Relaxation rate of a birth–death process with self-repressed production

A count n = 0, 1, 2, … rises by one at rate b(n) = 40/(n + 3) (self-repressed production) and falls by one at rate d(n) = 0.5n + 2 min(n, 6) (decay + service). Bound the generator's gap Δ, with no cut-off on n.

Bounds are rounded outwards (lower ones down, upper ones up), and the constant B in Hardy's inequality is rounded up. Percentages come from the printed bounds.

For any observable f, the differences f(n+1) − f(n) decay under a tridiagonal matrix whose row n is −d(n), a(n) = b(n) + d(n+1), −b(n+1). Constants drop out, so its lowest level is Δ. A positive trial vector with successive ratios v(n) gives Chen's Barta-type bound Δ ≥ inf κ(n), κ = a(n) − d(n)/v(n−1) − b(n+1)v(n).
With v = 1, κ = (n² + 7n + 92)/[2(n + 3)(n + 4)] for n ≥ 6, and runs 35/6, 4.5, 23/6, 145/42, 45/14, 55/18, …. Its infimum is the limit n → ∞, so Δ ≥ 1/2.
With v = 5/4, κ = (n³ + 36n² + 115n + 448)/[10(n + 3)(n + 4)] for n ≥ 6, and runs 10/3, 3, 19/6, 74/21, 111/28, 40/9, 53/18, 168/55, 3.17, …. Its least value is at n = 6, so Δ ≥ 53/18.

From π(n+1)/π(n) = b(n)/d(n+1), the equilibrium π runs 0.024, 0.130, 0.260, 0.277, 0.185, 0.085, 0.028, 0.0081, 0.0020, …, with median 3. Hardy's inequality gives Δ ≥ 1/(4B), where B is the largest product of a tail's probability and the resistance Σ1/(πb) between it and the median. From the unrounded π, the largest on each side are 0.414 × 0.481 for n ≤ 2 and 0.123 × 1.49 for n ≥ 5. So Δ ≥ 1/(4 × 0.2) ≥ 1.25.

To force κ ≥ x, take p(n) = b(n+1)v(n) from the pivots p(n) = a(n) − x − b(n)d(n)/p(n−1):
n | b | d | a | p at x = 3.55, rounded down | at 3.57, up
0 | 40/3 | 0 | 95/6 | 12.2 | 12.3
1 | 10 | 2.5 | 15 | 9.4 | 9.4
2 | 8 | 5 | 15.5 | 7.69 | 7.68
3 | 20/3 | 7.5 | 50/3 | 6.61 | 6.59
4 | 40/7 | 10 | 255/14 | 6.01 | 5.98
5 | 5 | 12.5 | 20 | 6.05 | 5.98
6 | 40/9 | 15 | 359/18 | 5.37 | 5.23
7 | 4 | 15.5 | 20 | 4.9 | 4.58
8 | 40/11 | 16 | 443/22 | – | 3.87
9 | 10/3 | 16.5 | 61/3 | – | 2.56
10 | 40/13 | 17 | 535/26 | – | −3.42
As p(7) ≥ (4/3)b(8), continue with v = 4/3. Then κ(8 + j) − 3.55 ≥ (15j³ + 459j² + 3002j + 2248)/[120(j + 11)(j + 12)] ≥ 0, so Δ ≥ 3.55. The pivot −3.42 shows that a finite block has a level at or below 3.57, so Δ ≤ 3.57.

The same two tests, with x optimized:
pivots kept | tail v | Δ ≥ | Δ ≤ | width over the best upper bound | seconds
2 | 5/4 | 2.94 | 10.4 | 209% | 0.08
4 | 13/10 | 3.18 | 5.45 | 64% | 0.07
6 | 11/8 | 3.535 | 4.00 | 13% | 0.08
8 | 4/3 | 3.5576 | 3.641 | 2.3% | 0.08
10 | 9/7 | 3.56079 | 3.5704 | 0.27% | 0.08
12 | 5/4 | 3.56101 | 3.56168 | 0.019% | 0.07
14 | 11/9 | 3.56102 | 3.56106 | 0.0011% | 0.09

So 3.56102 ≤ Δ ≤ 3.56106, a width of 0.0011% of the upper bound. Hardy reaches 35% of that bound, and v = 5/4 reaches 83%. The test function n has ⟨b⟩/Var n ≈ 7.20/1.97, about 1.03 times that bound (uncertified).